Ising model on the stuffed honeycomb lattice, with J₁, J₁′, J₂ and Y

The infinite stuffed honeycomb lattice consists of the integer points (x, y), of type A where x − y is divisible by 3 and B elsewhere, with metric R² = x² + xy + y². Each site has a spin σ = ±1, and H = Σ J σᵢσⱼ + Σ Y σᵢσⱼσₖσₗ, counting each pair once, with couplings labelled by symmetry class. Y acts on every image of the rhombus (0,0), (1,0), (0,1), (1,1) (1 per site).

class | R² | example | pairs per site
1 | 1 | (0,0) to (1,0), A–B | 2
1′ | 1 | (1,0) to (0,1), B–B | 1
2 | 3 | (2,0) to (0,1), B–B | 2

Bound the ground-state energy per site, E₀, for (J₁, J₁′, J₂, Y) = (3, 2, 2, 1), (5, 4, 5, 3), (−10, 4, 7, 3) and (6, −6, 4, 3).

With spatial averages C = ⟨σᵢσⱼ⟩ and U = ⟨σᵢσⱼσₖσₗ⟩, the energy per site is E = 2J₁C₁ + J₁′C₁′ + 2J₂C₂ + YU. An inequality that holds in every state of a small cluster can be averaged over all the cluster's symmetry images. That makes it a linear constraint on these moments in any configuration, periodic or not. Below, a, b, c, … are the values on a cluster's sites, in order, and brackets give the classes of their pairs. Each step adds a constraint that the last optimum violates, and minimizes E again. The steps were picked from a wider search, with the final certificate known.

For (3, 2, 2, 1), E = 6C₁ + 2C₁′ + 4C₂ + U. Term by term, E ≥ −13 at the moments (C₁, C₁′, C₂, U) = (−1, −1, −1, −1).
On the triangle a (−1,0), b (0,0), c (0,1) [ab, bc in class 1; ac in 2], ⟨(a+b+c)²⟩ = 3 + 4C₁ + 2C₂ ≥ 1, as the sum is odd, so L₁ = 1 + 2C₁ + C₂ ≥ 0. It was −2 at the last optimum; now linear programming gives E ≥ −7 at (0, −1, −1, −1).
On the equilateral triangle a (2,0), b (0,1), c (1,2) [all pairs in class 2], (a+b+c)² ≥ 1 gives L₂ = 1 + 3C₂ ≥ 0. It was −2; now E ≥ −19/3 at (−1/3, −1, −1/3, −1).
On (0,0), (1,0), (0,1) [ab, ac in 1; bc in 1′], (a+b+c)² ≥ 1 gives L₃ = 1 + 2C₁ + C₁′ ≥ 0. It was −2/3; now E ≥ −5 at (−1/3, −1/3, −1/3, −1).
On the rhombus a (0,0), b (1,0), c (0,1), d (1,1), add these lines, whose means follow the arrows:
  ab + ac + bd + cd → 4C₁
  2abcd → 2U
Over 2⁴ states the least sum is −2, so L₄ = 1 + 2C₁ + U ≥ 0. It was −2/3; now E ≥ −13/3 at (−1/3, −1/3, −1/3, −1/3).
On a (1,−1), b (0,0), c (1,0), d (2,0), e (0,1), f (1,1), add:
  ab + bc + be + cf + df + ef → 6C₁
  ac + cd + ce → 3C₁′
  ad + ae + de → 3C₂
  bcef → U
Over 2⁶ states the least sum is −3, so L₅ = 3 + 6C₁ + 3C₁′ + 3C₂ + U ≥ 0. It was −4/3; now E ≥ −31/9 at (−1/3, 1/9, −1/3, −1/3).
On the centred hexagon a (1,−1), b (2,−1), c (0,0), d (1,0), e (2,0), f (0,1), g (1,1), add:
  2(ab + ac + bd + be + cd + cf + dg + eg + fg) → 18C₁
  2(ad + de + df) → 6C₁′
  3(ae + af + ef) → 9C₂
  2(abcd + bdeg + cdfg) → 6U
Over 2⁷ states the least sum is −9, so L₆ = 3 + 6C₁ + 2C₁′ + 3C₂ + 2U ≥ 0. It was −4/9; now E ≥ −10/3 at (−1/3, 0, −1/3, 0).
The certificate is E + 10/3 = (3/4)L₁ + (1/3)L₂ + (1/2)L₅ + (1/4)L₆, in which no term is negative. From above, a search of periodic cells suggests σ = −1 only where 7x − y ≡ 0, 1, 4, 6, 9, 11, 14, 15, 17, 19, 20, 22 mod 24 (24-site cell). Per cell 32 of 48, 12 of 24 and 32 of 48 pairs are antiparallel, which matches the optimum, so E₀ = −10/3.
Relative to the ordering energy (a uniformly random configuration’s energy minus this one’s), 10/3, the gap went 290%, 110%, 90%, 50%, 30%, 3.3%, 0, and dropping one constraint reopens it to 30% (L₁), 20% (L₂), 10% (L₅) or 3.3% (L₆). For general couplings the multipliers are (4J₁ − 3J₁′ − 3Y)/4 on L₁, (2J₂ − J₁)/3 on L₂, (J₁′ − Y)/2 on L₅ and (3Y − J₁′)/4 on L₆. Varying J₂ alone, the proof holds for J₂ ≥ 3/2. Below 3/2 the structure is beaten by σ = −1 only at (0,0), (3,0), (0,1), (1,1), (2,1), (0,3), with periods (2,2), (−2,4) (12-site 2×2 cell), with moments (−1/2, 0, 0, 0).

For (5, 4, 5, 3), E = 10C₁ + 4C₁′ + 10C₂ + 3U. With L₁ to L₆, E ≥ −7 at (1/3, −1, −1/3, −1).
On (1,0), (2,0), (0,1) [ab, ac in 1′; bc in 2], (a+b+c)² ≥ 1 gives L₇ = 1 + 2C₁′ + C₂ ≥ 0. It was −4/3; now E ≥ −61/9 at (−1/9, −1/3, −1/3, −1/3).
The certificate is E + 61/9 = (29/18)L₂ + (1/3)L₅ + (4/3)L₆ + (1/6)L₇. Take σ = −1 only at (0,−1), (−1,0), (0,0), (1,0), (0,1), (2,1), (−1,2), (1,2), (1,4), with periods (3,−3), (3,3) (18-site cell). Per cell 20 of 36, 12 of 18 and 24 of 36 pairs are antiparallel, which matches the optimum, so E₀ = −61/9.
Relative to the ordering energy, 61/9, the gap went 3.3%, 0, and dropping one constraint reopens it to 48% (L₂), 3.3% (L₅), 13% (L₆) or 3.3% (L₇). As C₁ = −1/9 − (1/18)L₂ + (1/3)L₅ − (1/6)L₆ − (1/3)L₇, any configuration within ε of E₀ has −1/9 − 2ε ≤ C₁ ≤ −1/9 + ε.

For (−10, 4, 7, 3), E = −20C₁ + 4C₁′ + 14C₂ + 3U. With L₁ to L₇, E ≥ −29 at (1, −1/3, −1/3, −1).
On the sites of L₁, (a−b+c)² ≥ 1 gives L₈ = 1 − 2C₁ + C₂ ≥ 0. It was −4/3; now E ≥ −47/3 at (1/3, −1/3, −1/3, −1).
On the sites of L₄, add:
  −(ab + ac + bd + cd) → −4C₁
  2abcd → 2U
Over 2⁴ states the least sum is −2, so L₉ = 1 − 2C₁ + U ≥ 0. It was −2/3; now E ≥ −41/3 at (1/3, −1/3, −1/3, −1/3).
On the sites of L₅, add:
  −(ab + bc + be + cf + df + ef) → −6C₁
  ac + cd + ce → 3C₁′
  ad + ae + de → 3C₂
  bcef → U
Over 2⁶ states the least sum is −3, so L₁₀ = 3 − 6C₁ + 3C₁′ + 3C₂ + U ≥ 0. It was −4/3; now E ≥ −107/9 at (1/3, 1/9, −1/3, −1/3).
On the sites of L₆, add:
  −2(ab + ac + bd + be + cd + cf + dg + eg + fg) → −18C₁
  2(ad + de + df) → 6C₁′
  3(ae + af + ef) → 9C₂
  2(abcd + bdeg + cdfg) → 6U
Over 2⁷ states the least sum is −9, so L₁₁ = 3 − 6C₁ + 2C₁′ + 3C₂ + 2U ≥ 0. It was −4/9; now E ≥ −34/3 at (1/3, 0, −1/3, 0).
The certificate is E + 34/3 = (4/3)L₂ + (19/4)L₈ + (1/2)L₁₀ + (5/4)L₁₁. Take σ = −1 only where 7x − y ≡ 0, 1, 2, 3, 4, 7, 9, 10, 17, 18, 20, 23 mod 24 (24-site cell). Per cell 16 of 48, 12 of 24 and 32 of 48 pairs are antiparallel, which matches the optimum, so E₀ = −34/3.
Relative to the ordering energy, 34/3, the gap went 156%, 38%, 21%, 4.9%, 0, and dropping one constraint reopens it to 24% (L₂), 56% (L₈), 2.9% (L₁₀) or 4.9% (L₁₁). The simpler choice of σ = −1 only at (1,0), (0,1), with periods (3,0), (0,3) (9-site √3×√3 cell) has moments (1/3, 1/9, −1/3, 1/9), so the certificate's nonzero terms are L₁₀ = 4/9 and L₁₁ = 4/9, and it lies (1/2)·(4/9) + (5/4)·(4/9) = 7/9 above the lower bound.

For (6, −6, 4, 3), E = 12C₁ − 6C₁′ + 8C₂ + 3U. With L₁ to L₁₁, E ≥ −41/3 at (−1/3, 1, −1/3, −1/3).
On the sites of L₇, (b+c−a)² ≥ 1 gives L₁₂ = 1 − 2C₁′ + C₂ ≥ 0. It was −4/3; now E ≥ −29/3 at (−1/3, 1/3, −1/3, −1/3).
On a (1,−1), b (2,−1), c (0,0), d (1,0), e (2,0), f (0,1), g (2,1), k (0,2), add:
  2(ab + ac + be + cf) − (bd + cd) → 6C₁
  −(eg + fk) − 2(de + df) − 3ad → −9C₁′
  3(ae + af) + dg + dk + ef + gk → 10C₂
  bf + ce − (bg + ck) → 0, in a further class 3, with R² = 4
  abcd → U
Over 2⁸ states the least sum is −8, so L₁₃ = 8 + 6C₁ − 9C₁′ + 10C₂ + U ≥ 0. It was −2/3; now E ≥ −65/7 at (−3/7, 3/7, −1/7, −1/7).
The certificate is E + 65/7 = (13/7)L₁ + (17/7)L₄ + (3/7)L₁₂ + (4/7)L₁₃. Take σ = +1 only where 4x − y ≡ 0, 2, 7, 8, 10, 11, 13, 14, 19 mod 21 (21-site √7×√7 cell). Per cell 30 of 42, 6 of 21 and 24 of 42 pairs are antiparallel, which matches the optimum, so E₀ = −65/7.
Relative to the ordering energy, 65/7, the gap went 47%, 4.1%, 0, and dropping one constraint reopens it to 8.9% (L₁), 40% (L₄), 2.3% (L₁₂) or 4.1% (L₁₃). For general couplings the multipliers are (11J₁ − 2J₁′ − 8J₂ − 11Y)/7 on L₁, (2J₁ − J₁′ − 4J₂ + 5Y)/7 on L₄, (9J₁ − 8J₁′ − 18J₂ − 9Y)/7 on L₁₂ and (J₁′ + 4J₂ + 2Y − 2J₁)/7 on L₁₃. Varying J₁′ alone, the proof holds for −10 ≤ J₁′ ≤ −45/8. Below −10 the structure is beaten by σ = −1 on type A and σ = +1 on type B, with moments (−1, 1, 1, 1).

The searches whose results were kept took 0.8 s.